Periodic minorants for the fluxonium potential 4φ² + 2 cos φ − cos 2φ

A Josephson junction shunted by an inductor, at half a flux quantum, has H = 4n² + V in units of its charging energy, with V = 4φ² + 2 cos φ − cos 2φ. Here n = −i d/dφ, and φ runs over the whole line. Bound the two lowest levels, E₀ and E₁.

Bounds, including those on π² and E₁ − E₀, are rounded outwards (lower ones down, upper ones up). Gaps come from the printed numbers.

Replacing the cosines by −3 leaves an oscillator of frequency 8, so E₀ ≥ 1.00 and E₁ ≥ 9.00. To do better, take a whole number M, put z = cos(φ/M), and keep the first J of the positive terms in φ² = M²[2(1 − z) + (1/3)(1 − z)² + (4/45)(1 − z)³ + …], for |φ| ≤ πM. Neumann cuts at ±πM only lower the levels, so in each parity the lesser of the inner level and the least V outside is a lower bound. With M = 1, V > 36.2 outside, as π² > 9.8, and J = 1 gives V ≥ −2z² − 6z + 9 inside. The inner problem's lowest even and odd states ψ have the sign of a factor G, so μₜ = ∫zᵗGψ dφ are moments of a positive measure (Handy and Bessis). Write (H − E)Gh(z) = GR, with primes for d/dz. Then ∫GRψ dφ = 0 is their recursion.
For E₀, with G = 1 and μ₀ = 1:
  R = (4z² − 4)h″ + 4zh′ + (−2z² − 6z + 9 − E)h
  −2μₜ₊₂ − 6μₜ₊₁ + [(4t² + 9) − E]μₜ − 4t(t − 1)μₜ₋₂ = 0
  μ₂ = 4.5 − 0.5E − 3μ₁
  μ₃ = −13.5 + 1.5E + 15.5μ₁ − 0.5Eμ₁
  μ₄ = 92.75 − 13E + 0.25E² − 84μ₁ + 3Eμ₁
At E = 4.86,
  h = z⁴ + 4z³ + 14z² + 31.86z + 27.72
  h′ = 4z³ + 12z² + 28z + 31.86
  h″ = 12z² + 24z + 28
  R = −2z⁶ − 14z⁵ + 16.14z⁴ + 12.84z³ − 12.64z² − 2.9796z + 2.7608
R is positive for −1 < z < 1, with minimum 0.10 at z ≈ 0.615. As h > 0 too, the local energy E + R/h exceeds E, and E₀ > 4.86 (Barta).
For E₁, with G = sin(φ/2) and μ₀ = 1:
  R = (4z² − 4)h″ + (8z + 4)h′ + (−2z² − 6z + 10 − E)h
  −2μₜ₊₂ − 6μₜ₊₁ + [2(2t² + 2t + 5) − E]μₜ + 4tμₜ₋₁ − 4t(t − 1)μₜ₋₂ = 0
  μ₂ = 5 − 0.5E − 3μ₁
  μ₃ = −13 + 1.5E + 18μ₁ − 0.5Eμ₁
  μ₄ = 120 − 15.5E + 0.25E² − 101μ₁ + 3Eμ₁
At E = 10.82,
  h = z⁴ + 6z³ + 24z² + 66.1z + 87.7
  h′ = 4z³ + 18z² + 48z + 66.1
  h″ = 12z² + 36z + 48
  R = −2z⁶ − 18z⁵ − 4.82z⁴ + 22.88z³ + 8.32z² − 3.602z + 0.486
R is positive for −1 < z < 1, with minimum 0.19 at z ≈ −0.887. Also h > 0, so E₁ > 10.82.

The table has the best bounds found for other M and J too, each with an exactly checked h. Diagonalization guides the choice of M, E and the highest moment, and the times leave out the lower orders run first. The gap is from E₀'s lower bound to its best upper bound, which is given below, relative to E₁ − E₀ ≈ 7.94.

M | J | highest moment in either parity | E₀ ≥ | E₁ ≥ | gap | seconds
1 | 1 | 8 | 4.87 | 10.83 | 0.040 | 0.2
1 | 2 | 8 | 5.104 | 12.31 | 0.011 | 0.2
2 | 1 | 16 | 5.121 | 12.75 | 0.0084 | 0.3
2 | 3 | 16 | 5.18710 | 13.1196 | 9.0×10⁻⁵ | 0.3
3 | 4 | 24 | 5.1878103 | 13.126610 | 8.3×10⁻⁷ | 0.7
4 | 8 | 32 | 5.187816846 | 13.12668840 | 3.5×10⁻⁹ | 2

For M = 2 and J = 3 the potential is (−360z⁴ − 64z³ + 972z² − 2112z + 1609)/45. Moments up to z⁴, z⁸, z¹² and z¹⁶ give E₀ ≥ 0.9, 4.95, 5.1849 and 5.18710.

From above, a Gaussian of variance v, and φ times it, have the energies
  1/v + 4v + 2 exp(−0.5v) − exp(−2v)
  3/v + 12v + 2(1 − v) exp(−0.5v) − (1 − 4v) exp(−2v)

oscillator states of each parity | v | E₀ ≤ | E₁ ≤
1 | 0.5 | 5.1898 | 13.147
4 | 0.5 | 5.1878269 | 13.126729
12 | 0.5 | 5.187816874 | 13.12668861
45 | 0.2 | 5.187816874 | 13.12668861

So the best bounds put the transition energy E₁ − E₀ in [7.938871526, 7.938871764].